Intermediate Hamiltonians for an ion with a frozen exponential core

In the continuum in three dimensions, H = −½∇² + V(r) in atomic units, with V(r) = −6/r − 2(1/r + 3)e^(−6r). Bound the lowest level E with ℓ = 2 and with ℓ = 3, by splitting off a solvable Coulomb Hamiltonian H₀ and projecting the rest on N functions. Errors, in brackets, are relative to the binding energy.

Bounds are rounded outwards (lower ones down, upper ones up), and the Sturmians' κ and Z in the safe direction. Errors come from the printed numbers.

Write H = H₀ + W with W > 0. By Cauchy–Schwarz, W ≥ Σ|i⟩(B⁻¹)ᵢⱼ⟨j| for any N functions, where Bᵢⱼ = ⟨i|1/W|j⟩. Bazley takes H₀'s lowest eigenstates, so the levels are bounded below by those of an N×N matrix, but capped at the first level of H₀ that is left out. Ritz's upper bound uses ⟨i|W|j⟩ in place of B⁻¹. Integrals and eigenvalues are enclosed in interval arithmetic, and errors are measured from the middle of a validated node count's interval. The tables give that matrix's lowest eigenvalue, the cap, and the resulting bounds.

For ℓ = 2, −2.01626858 < E < −2.01626857, and the next level is between −1.1333 and −1.1332. The base potential −8/r leaves W = 2/r + (−2/r − 6)e^(−6r). H₀'s levels begin −32/9, −2 and −1.28, and its first two reduced radial functions are r³e^(−8r/3) and (1 − 2r/3)r³e^(−2r). In the first, ⟨1/W⟩ ≈ 0.661543, whose inverse 1.51162 replaces ⟨W⟩ ≈ 1.72781. For N = 2, with normalized functions, B ≈ [[0.6615427, −0.2082471], [−0.2082471, 1.314580]] and B⁻¹ ≈ [[1.590954, 0.2520285], [0.2520285, 0.8006239]].
N | matrix's lowest | cap | lower | Ritz | lower, next level
1 | −2.0439 | −2 | −2.044 (1.4%) | −1.82 (9.7%) | −2.00 (76%)
2 | −2.0401 | −1.28 | −2.041 (1.2%) | −1.996 (1.0%) | −1.28 (13%)
3 | −2.0359 | −8/9 | −2.036 (0.98%) | −2.004 (0.61%) | −1.150 (1.5%)
4 | −2.0339 | −32/49 | −2.034 (0.88%) | −2.0067 (0.47%) | −1.148 (1.3%)
6 | −2.0320 | −32/81 | −2.032 (0.78%) | −2.0087 (0.38%) | −1.147 (1.2%)

The deeper base −18/r, tuned for N = 6, has the levels −18, −81/8 and −6.48. In its lowest state, ⟨1/W⟩ ≈ 0.0493715, whose inverse 20.2546 replaces ⟨W⟩ = 16984/729 ≈ 23.2977. For N = 2, with normalized functions, B ≈ [[0.0493715, −0.0153871], [−0.0153871, 0.0974588]] and B⁻¹ ≈ [[21.3028, 3.36336], [3.36336, 10.7918]].
N | matrix's lowest | cap | lower | Ritz | lower, next level
1 | 2.255 | −81/8 | −10.13 (402%) | 5.30 (363%) | −10.13 (794%)
2 | −1.628 | −6.48 | −6.48 (221%) | −1.43 (29%) | −6.48 (472%)
3 | −1.9992 | −4.5 | −4.50 (123%) | −1.984 (1.6%) | −4.50 (297%)
4 | −2.016453 | −162/49 | −3.31 (64%) | −2.01575 (0.026%) | −3.31 (192%)
6 | −2.016537 | −2 | −2.01654 (0.013%) | −2.01592 (0.017%) | −2.00 (76%)
The cap sets the lower bound on E at N = 1, 2, 3 and 4.

Bound Coulomb states are not complete, but the Sturmians Sₙ, which are r³ e^(−κr) times Laguerre polynomials orthonormal in the weight 1/r, are. With a base −Z/r, they make H₀ + ½κ² diagonal, with entries κ(n + 3) − Z for n = 0, 1, …. Projecting W on Sₙ/r then proves E ≥ −½κ² if that diagonal plus B⁻¹ is positive, and no omitted entry is negative. Any Z ≥ 8 keeps W positive, and Z is taken about as large as the omitted entries allow. The Ritz column uses its own κ, at which −½κ² is its result. For N = 1, κ = 2.00866 and Z = 8.03 give the entries −2.00402 and 0.00464, and B⁻¹ ≈ 2.004032 lifts the first to 0.000012. For N = 2, κ = 2.00824 and Z = 10 give the entries −3.97528, −1.96704 and 0.0412. Then B ≈ [[0.25153589, 0.0021234976], [0.0021234976, 0.25322149]], and the sum [[0.0005773, −0.03334], [−0.03334, 1.982]] has determinant 0.000033.
N | κ | Z | lower | Sturmian Ritz | time
1 | 2.00866 | 8.03 | −2.0174 (0.056%) | −2.01550 (0.038%) | 0.1 s
2 | 2.00824 | 10 | −2.01652 (0.012%) | −2.01585 (0.021%) | 0.2 s
3 | 2.008154 | 12 | −2.016342 (0.0036%) | −2.01605 (0.011%) | 0.4 s
4 | 2.00813 | 14 | −2.016294 (0.0013%) | −2.01616 (0.0054%) | 0.6 s
6 | 2.0081192 | 18 | −2.0162714 (0.00014%) | −2.016244 (0.0012%) | 1.0 s
From below, two Sturmians beat the best result with six bound states.

For ℓ = 3, −1.12542461 < E < −1.12542460, and the next level is between −0.72033 and −0.72032. With the base −8/r, H₀'s levels begin −2, −1.28 and −8/9, and its first two reduced radial functions are r⁴e^(−2r) and (1 − 2r/5)r⁴e^(−8r/5). In the first, ⟨1/W⟩ ≈ 1.125482, whose inverse 0.888508 replaces ⟨W⟩ = 0.997771776. For N = 2, with normalized functions, B ≈ [[1.125482, −0.3318783], [−0.3318783, 1.969060]] and B⁻¹ ≈ [[0.934977, 0.157587], [0.157587, 0.534417]].
N | matrix's lowest | cap | lower | Ritz | lower, next level
1 | −1.1115 | −1.28 | −1.28 (14%) | −1.00 (11%) | −1.280 (78%)
2 | −1.12968 | −8/9 | −1.1297 (0.38%) | −1.1199 (0.49%) | −0.889 (23%)
3 | −1.12908 | −32/49 | −1.1291 (0.33%) | −1.1222 (0.29%) | −0.7236 (0.45%)
4 | −1.12867 | −0.5 | −1.1287 (0.29%) | −1.1230 (0.22%) | −0.7236 (0.45%)
6 | −1.12825 | −0.32 | −1.1283 (0.26%) | −1.1236 (0.16%) | −0.7232 (0.40%)
The cap sets the lower bound on E at N = 1.

The deeper base −15/r, tuned for N = 6, has the levels −225/32, −4.5 and −25/8. In its lowest state, ⟨1/W⟩ ≈ 0.133604, whose inverse 7.48481 replaces ⟨W⟩ ≈ 8.39024. For N = 2, with normalized functions, B ≈ [[0.133604, −0.0392074], [−0.0392074, 0.233458]] and B⁻¹ ≈ [[7.87281, 1.32218], [1.32218, 4.50547]].
N | matrix's lowest | cap | lower | Ritz | lower, next level
1 | 0.454 | −4.5 | −4.50 (300%) | 1.36 (221%) | −4.50 (525%)
2 | −0.963 | −25/8 | −3.13 (178%) | −0.88 (22%) | −3.13 (335%)
3 | −1.11759 | −225/98 | −2.30 (104%) | −1.111 (1.3%) | −2.30 (219%)
4 | −1.1253928 | −225/128 | −1.76 (56%) | −1.12530 (0.011%) | −1.76 (144%)
6 | −1.1254358 | −9/8 | −1.125436 (0.0010%) | −1.125409 (0.0014%) | −1.125 (56%)
The cap sets the lower bound on E at N = 1, 2, 3 and 4.

With Sturmians, the entries are κ(n + 4) − Z. For N = 1, κ = 1.6 and Z = 8 give the entries −1.6 and 0, and B⁻¹ ≈ 1.99839 lifts the first to 0.40. For N = 2, κ = 1.5002865 and Z = 9 give the entries −2.998854, −1.4985675 and 0.001719. Then B ≈ [[0.3334605488, 0.0002300828060], [0.0002300828060, 0.3337654447]], and the sum [[2.924×10⁻⁶, −0.002067], [−0.002067, 1.498]] has determinant 1.1×10⁻⁷.
N | κ | Z | lower | Sturmian Ritz | time
1 | 1.6 | 8 | −1.28 (14%) | −1.1254192 (0.00048%) | 90 ms
2 | 1.5002865 | 9 | −1.1254298 (0.00046%) | −1.1254203 (0.00038%) | 0.2 s
From below, two Sturmians beat the best result with six bound states.